Testing a local energy checked on a grid for a quartic single well

(a) A particle on the line has H = −d²/dx² + V with V = 4x⁴ − x/4 (ħ²/2m = 1). E₀ is its lowest energy. Let C be the least value of Hξ/ξ at x = −2, −1, 0, 1 and 2, where ξ > 0 has −ξ′/ξ = 2x. Prove or refute the claim E₀ ≥ C.
(b) As in (a), with V = 4x⁴ − 2x and −ξ′/ξ = 2x − 1/2.
(c) As in (a), with V = 4x⁴ − 9x and −ξ′/ξ = 2x² − 1.

Bounds are rounded outwards (lower ones down, upper ones up). Gaps and percentages come from the rounded numbers as printed.

(a) The local energy is 4x⁴ − x/4 + 2 − 4x², with the values
  x = −2: 64 − 16 + 1/2 + 2 = 101/2
  x = −1: 4 − 4 + 1/4 + 2 = 9/4
  x = 0: 2
  x = 1: 4 − 4 − 1/4 + 2 = 7/4
  x = 2: 64 − 16 − 1/2 + 2 = 99/2
so C = 7/4 = 1.75. But at x = 1/2 it is 1/4 − 1 − 1/8 + 2 = 9/8, which is lower, so Barta's inequality with ξ does not give C.

Take ψ = φ = e^(−5x²/4), so that ψ′/φ = −5x/2. Averaging over the normalized φ², x is Gaussian with mean 0 and variance 1/5, so ⟨x⟩ = 0, ⟨x²⟩ = 1/5 and ⟨x⁴⟩ = 3/25. Then
  kinetic = ⟨25x²/4⟩ = 5/4
  potential = ⟨4x⁴ − x/4⟩ = 12/25
and E₀ ≤ 5/4 + 12/25 = 173/100 = 1.73. That is less than C, so the claim is false.

A valid lower bound. For real W(x), integrating ‖ψ′ + Wψ‖² by parts gives H = A†A + U, with A = d/dx + W and U = V + W′ − W². As A†A ≥ 0, E₀ ≥ inf U, and a number lies under U if the difference can be written with no negative term. With W = ax, U = 4x⁴ − a²x² − x/4 + a, and inf U is largest near a = 1.54. For W = 3x/2,
  W′ = 3/2 and W² = 9x²/4
  U = 4x⁴ − 9x²/4 − x/4 + 3/2
  U − 1 = 4x⁴ − 9x²/4 − x/4 + 1/2 = 4(x² − 1/3)² + (5/12)(x − 3/10)² + 13/720 ≥ 0
so E₀ ≥ 1.

So 1.000 ≤ E₀ ≤ 1.730, a gap of 42% of the zero-point energy (1.73). Numerically (uncertified) E₀ ≈ 1.6799. On the same scale the lower bound misses it by 39%, and the upper by 2.9%. C = 1.75 lies above the numerical E₀ by 4.1% of that scale.

(b) The local energy is 4x⁴ − 2x + 2 − (4x² − 2x + 1/4) = 4x⁴ − 4x² + 7/4, with the values
  x = −2: 64 − 16 + 7/4 = 199/4
  x = −1: 4 − 4 + 7/4 = 7/4
  x = 0: 7/4
  x = 1: 4 − 4 + 7/4 = 7/4
  x = 2: 64 − 16 + 7/4 = 199/4
so C = 7/4 = 1.75. But at x = 1/2 it is 1/4 − 1 + 7/4 = 1, which is lower, so Barta's inequality with ξ does not give C.

Take ψ = φ = e^(−5(x − 1/4)²/4), so that ψ′/φ = 5/8 − 5x/2. Averaging over the normalized φ², x is Gaussian with mean 1/4 and variance 1/5, so ⟨x⟩ = 1/4, ⟨x²⟩ = 21/80 and ⟨x⁴⟩ = 1273/6400. Then
  kinetic = ⟨25x²/4 − 25x/8 + 25/64⟩ = 105/64 − 25/32 + 25/64 = 5/4
  potential = ⟨4x⁴ − 2x⟩ = 1273/1600 − 1/2 = 473/1600
and E₀ ≤ 5/4 + 473/1600 = 2473/1600 < 1.55. That is less than C, so the claim is false.

A valid lower bound. With W = kx² + bx + a, U = (4 − k²)x⁴ − 2bkx³ − (2ak + b²)x² + (−2ab + 2k − 2)x + b − a², and inf U is largest near a = −0.413, b = 1.50 and k = 0.653. For W = 4x²/5 + 8x/5 − 2/5,
  W′ = 8x/5 + 8/5 and W² = 16x⁴/25 + 64x³/25 + 48x²/25 − 32x/25 + 4/25
  U = 84x⁴/25 − 64x³/25 − 48x²/25 + 22x/25 + 36/25
  U − 19/20 = (84/25)(x² − 8x/21 − 3/8)² + (16/175)(x − 7/16)² + 11x²/525 ≥ 0
so E₀ ≥ 19/20 = 0.95.

So 0.95 ≤ E₀ ≤ 1.55, a gap of 27% of the zero-point energy (2.23). Numerically (uncertified) E₀ ≈ 1.477. On the same scale the lower bound misses it by 24%, and the upper by 3.3%. C = 1.75 lies above the numerical E₀ by 12% of that scale.

(c) The local energy is 4x⁴ − 9x + 4x − (4x⁴ − 4x² + 1) = 4x² − 5x − 1, with the values
  x = −2: 16 + 10 − 1 = 25
  x = −1: 4 + 5 − 1 = 8
  x = 0: −1
  x = 1: 4 − 5 − 1 = −2
  x = 2: 16 − 10 − 1 = 5
so C = −2. But at x = 1/2 it is 1 − 5/2 − 1 = −5/2, which is lower, so Barta's inequality with ξ does not give C.

With W = kx² + bx + a, U = (4 − k²)x⁴ − 2bkx³ − (2ak + b²)x² + (−2ab + 2k − 9)x + b − a², and inf U is largest near a = −1.76, b = 1.36 and k = 1.54. For W = 5x²/3 + 7x/6 − 5/3,
  W′ = 10x/3 + 7/6 and W² = 25x⁴/9 + 35x³/9 − 151x²/36 − 35x/9 + 25/9
  U = 11x⁴/9 − 35x³/9 + 151x²/36 − 16x/9 − 29/18
  U + 1459/768 = (x − 5/4)²[(11/9)(x − 15/44)² + 49/1320] + (1/45)(x − 5/8)² ≥ 0
so E₀ ≥ −1459/768 > −1.900. That exceeds C, so the claim is true here.

Upper bound. The mean energy of any trial state is at least E₀. Take ψ = φ = e^(−2(x − 2/3)²), so that ψ′/φ = 8/3 − 4x. Averaging over the normalized φ², x is Gaussian with mean 2/3 and variance 1/8, so ⟨x⟩ = 2/3, ⟨x²⟩ = 41/72 and ⟨x⁴⟩ = 2995/5184. Then
  kinetic = ⟨16x² − 64x/3 + 64/9⟩ = 82/9 − 128/9 + 64/9 = 2
  potential = ⟨4x⁴ − 9x⟩ = 2995/1296 − 6 = −4781/1296
and E₀ ≤ 2 − 4781/1296 = −2189/1296 < −1.689.

So −1.900 ≤ E₀ ≤ −1.689, a gap of 5.6% of the zero-point energy (3.80). Numerically (uncertified) E₀ ≈ −1.7728. On the same scale the lower bound misses it by 3.3%, and the upper by 2.2%. C = −2 lies below the numerical E₀ by 6.0% of that scale.